A sum of squares for an Ising model with transverse fields on some sites on a tree of five sites

Each site has a spin ½ with Pauli matrices X, Y, Z, and a string is a product of these. Enclose the lowest eigenvalue E₀ of
  (a) H = Z₁Z₂ + Z₂Z₃ + Z₂Z₄ + Z₄Z₅ − X₂ − X₅
  (b) H = Z₁Z₂ + Z₂Z₃ + Z₂Z₄ + Z₄Z₅ − 2X₃ − 2X₄ − X₅
  (c) H = −Z₁Z₂ − Z₂Z₃ − 2Z₂Z₄ − Z₄Z₅ − 2X₂ − 4X₄ − X₅

Bounds are rounded outwards (lower ones down, upper ones up). Unless stated otherwise, percentages come from the rounded numbers as printed.

(a) Giving each term its own lowest eigenvalue, E₀ ≥ −6. The aim is to write the energy as a constant plus squares A†A, whose means cannot be negative. H is unchanged by the site permutation (1 3). Average the ground state over the group that this generates, and write ≃ between operators that then have equal means. Then H ≃ 2Z₁Z₂ + Z₂Z₄ + Z₄Z₅ − X₂ − X₅. In A†A, two strings with real coefficients leave a cross term only if they commute, and a relative factor i reverses that. Take
  A₁ = 1 + 3Z₂Z₄ − iY₂Z₄ + 2Z₁Z₄
    A₁†A₁ = 15 + 6Z₂Z₄ + 4Z₁Z₄ − 6X₂ + 12Z₁Z₂
  A₂ = 3 + 2Z₄Z₅ − 2X₅
    A₂² = 17 + 12Z₄Z₅ − 12X₅
Let W = 2A₁†A₁ + A₂², and compare it with the energy term by term:
operator | coefficient in W | in 12H
Z₁Z₂ | 2·12 = 24 | 24
Z₂Z₄ | 2·6 = 12 | 12
Z₄Z₅ | 12 | 12
X₂ | 2·(−6) = −12 | −12
X₅ | −12 | −12
Z₁Z₄ | 2·4 = 8 | 0
1 | 2·15 + 17 = 47 | 0
So 12H ≃ W − 47 − 8Z₁Z₄. As ⟨W⟩ ≥ 0 and no string's mean exceeds 1 in size, E₀ ≥ (−47 − 8)/12 = −55/12 ≥ −4.5834.

For an upper bound, take these blocks side by side (unnormalized, with Z = 1 on ↑):
  6|↓↑↓⟩ + |↓↓↓⟩ on sites 1, 2 and 3, with ⟨X₂⟩ = 12/37, ⟨Z₂⟩ = 35/37, ⟨Z₁Z₂⟩ = ⟨Z₂Z₃⟩ = −35/37
  5|↓↑⟩ + 2|↓↓⟩ on sites 4 and 5, with ⟨Z₄⟩ = −1, ⟨X₅⟩ = 20/29, ⟨Z₄Z₅⟩ = −21/29
A term's mean is the product of its parts' means in the blocks. This gives ⟨H⟩ = −35/37 − 35/37 + (35/37)·(−1) − 21/29 − 12/37 − 20/29 = −4910/1073 ≤ −4.5759.

Hence −4.5834 ≤ E₀ ≤ −4.5759, a gap of 0.16% of the trial energy's depth below the spectrum's mean (at 0). Numerically (uncertified) E₀ ≈ −4.57649, so the lower bound has 92% of the slack. Of the unrounded lower bound's slack in the ground state, in shares rounded to add up, the squares in turn hold 64%, 36%, and the leftover terms 0%.

(b) Term by term, E₀ ≥ −9. Take
  A₁ = 3 − 4X₄ + 2iZ₂Y₄ + iZ₄Y₅
    A₁†A₁ = 30 − 24X₄ + 16Z₂Z₄ − 8Y₄Y₅
  A₂ = 2Z₂Z₃ + X₃ − 2iZ₂Y₃
    A₂†A₂ = 9 − 8X₃ + 4Z₂Z₃
  A₃ = 3Z₄ + 4Z₅ − 2iY₄ − 3iY₅
    A₃†A₃ = 38 + 24Z₄Z₅ − 12X₄ − 24X₅ + 12Y₄Y₅
Let W = 3A₁†A₁ + 12A₂†A₂ + 2A₃†A₃:
operator | in W | in 48H
Z₁Z₂ | 0 | 48
Z₂Z₃ | 12·4 = 48 | 48
Z₂Z₄ | 3·16 = 48 | 48
Z₄Z₅ | 2·24 = 48 | 48
X₃ | 12·(−8) = −96 | −96
X₄ | 3·(−24) + 2·(−12) = −96 | −96
X₅ | 2·(−24) = −48 | −48
Y₄Y₅ | 3·(−8) + 2·12 = 0 | 0
1 | 3·30 + 12·9 + 2·38 = 274 | 0
So 48H = W − 274 + 48Z₁Z₂. Thus E₀ ≥ (−274 − 48)/48 = −161/24 ≥ −6.7084.

For an upper bound, take these blocks side by side:
  2|↓↑↑⟩ + 3|↓↑↓⟩ on sites 1, 2 and 3, with ⟨Z₂⟩ = 1, ⟨X₃⟩ = 12/13, ⟨Z₁Z₂⟩ = −1, ⟨Z₂Z₃⟩ = −5/13
  |↑↑⟩ + |↑↓⟩ + 2|↓↑⟩ + |↓↓⟩ on sites 4 and 5, with ⟨X₄⟩ = ⟨X₅⟩ = 6/7, ⟨Z₄⟩ = ⟨Z₄Z₅⟩ = −3/7
This gives ⟨H⟩ = −1 − 5/13 − 3/7 − 3/7 − 2·(12/13) − 2·(6/7) − 6/7 = −606/91 ≤ −6.6593.

Hence −6.7084 ≤ E₀ ≤ −6.6593, a gap of 0.74% of the trial energy's depth below the spectrum's mean (at 0). Numerically E₀ ≈ −6.6856, so the upper bound has 54% of the slack. The squares hold 23%, 61%, 16%, and the leftover terms 0%.

(c) Term by term, E₀ ≥ −12. H is unchanged by the site permutation (1 3). Average the ground state over the group that this generates, and write ≃ between operators that then have equal means. Then H ≃ −2Z₁Z₂ − 2Z₂Z₄ − Z₄Z₅ − 2X₂ − 4X₄ − X₅. Take
  A₁ = 4 − 6X₂ − 5iY₂Z₃ − 2iZ₂Y₄
    A₁†A₁ = 81 − 48X₂ − 60Z₂Z₃ + 24Y₂Y₄ ≃ 81 − 48X₂ − 60Z₁Z₂ + 24Y₂Y₄
  A₂ = 6 − 5X₅ − 2Z₂Z₅
    A₂² = 65 − 60X₅ − 24Z₂Z₅
  A₃ = 2Z₂ − 5Z₄ + Z₅ − iY₂ + 4iY₄
    A₃†A₃ = 47 − 20Z₂Z₄ + 4Z₂Z₅ − 4X₂ − 10Z₄Z₅ − 40X₄ − 8Y₂Y₄
Let W = 2A₁†A₁ + A₂² + 6A₃†A₃:
operator | in W | in 60H
Z₁Z₂ | 2·(−60) = −120 | −120
Z₂Z₄ | 6·(−20) = −120 | −120
Z₄Z₅ | 6·(−10) = −60 | −60
X₂ | 2·(−48) + 6·(−4) = −120 | −120
X₄ | 6·(−40) = −240 | −240
X₅ | −60 | −60
Y₂Y₄ | 2·24 + 6·(−8) = 0 | 0
Z₂Z₅ | −24 + 6·4 = 0 | 0
1 | 2·81 + 65 + 6·47 = 509 | 0
So 60H ≃ W − 509. As ⟨W⟩ ≥ 0, E₀ ≥ −509/60 ≥ −8.4834.

For an upper bound, take these blocks side by side:
  |↑⟩ on site 1, with ⟨Z₁⟩ = 1
  7|↑↑↑⟩ + 4|↑↑↓⟩ + 2|↓↑↑⟩ + 2|↓↑↓⟩ on sites 2, 3 and 4, with ⟨X₂⟩ = 44/73, ⟨Z₂⟩ = ⟨Z₂Z₃⟩ = 57/73, ⟨X₄⟩ = 64/73, ⟨Z₄⟩ = ⟨Z₂Z₄⟩ = 33/73
  3|↑⟩ + 2|↓⟩ on site 5, with ⟨X₅⟩ = 12/13, ⟨Z₅⟩ = 5/13
This gives ⟨H⟩ = −57/73 − 57/73 − 2·(33/73) − (33/73)·(5/13) − 2·(44/73) − 4·(64/73) − 12/13 = −7853/949 ≤ −8.2750.

Hence −8.4834 ≤ E₀ ≤ −8.2750, a gap of 2.5% of the trial energy's depth below the spectrum's mean (at 0). Numerically E₀ ≈ −8.3525, so the lower bound has 63% of the slack. The squares hold 35%, 30%, 35%.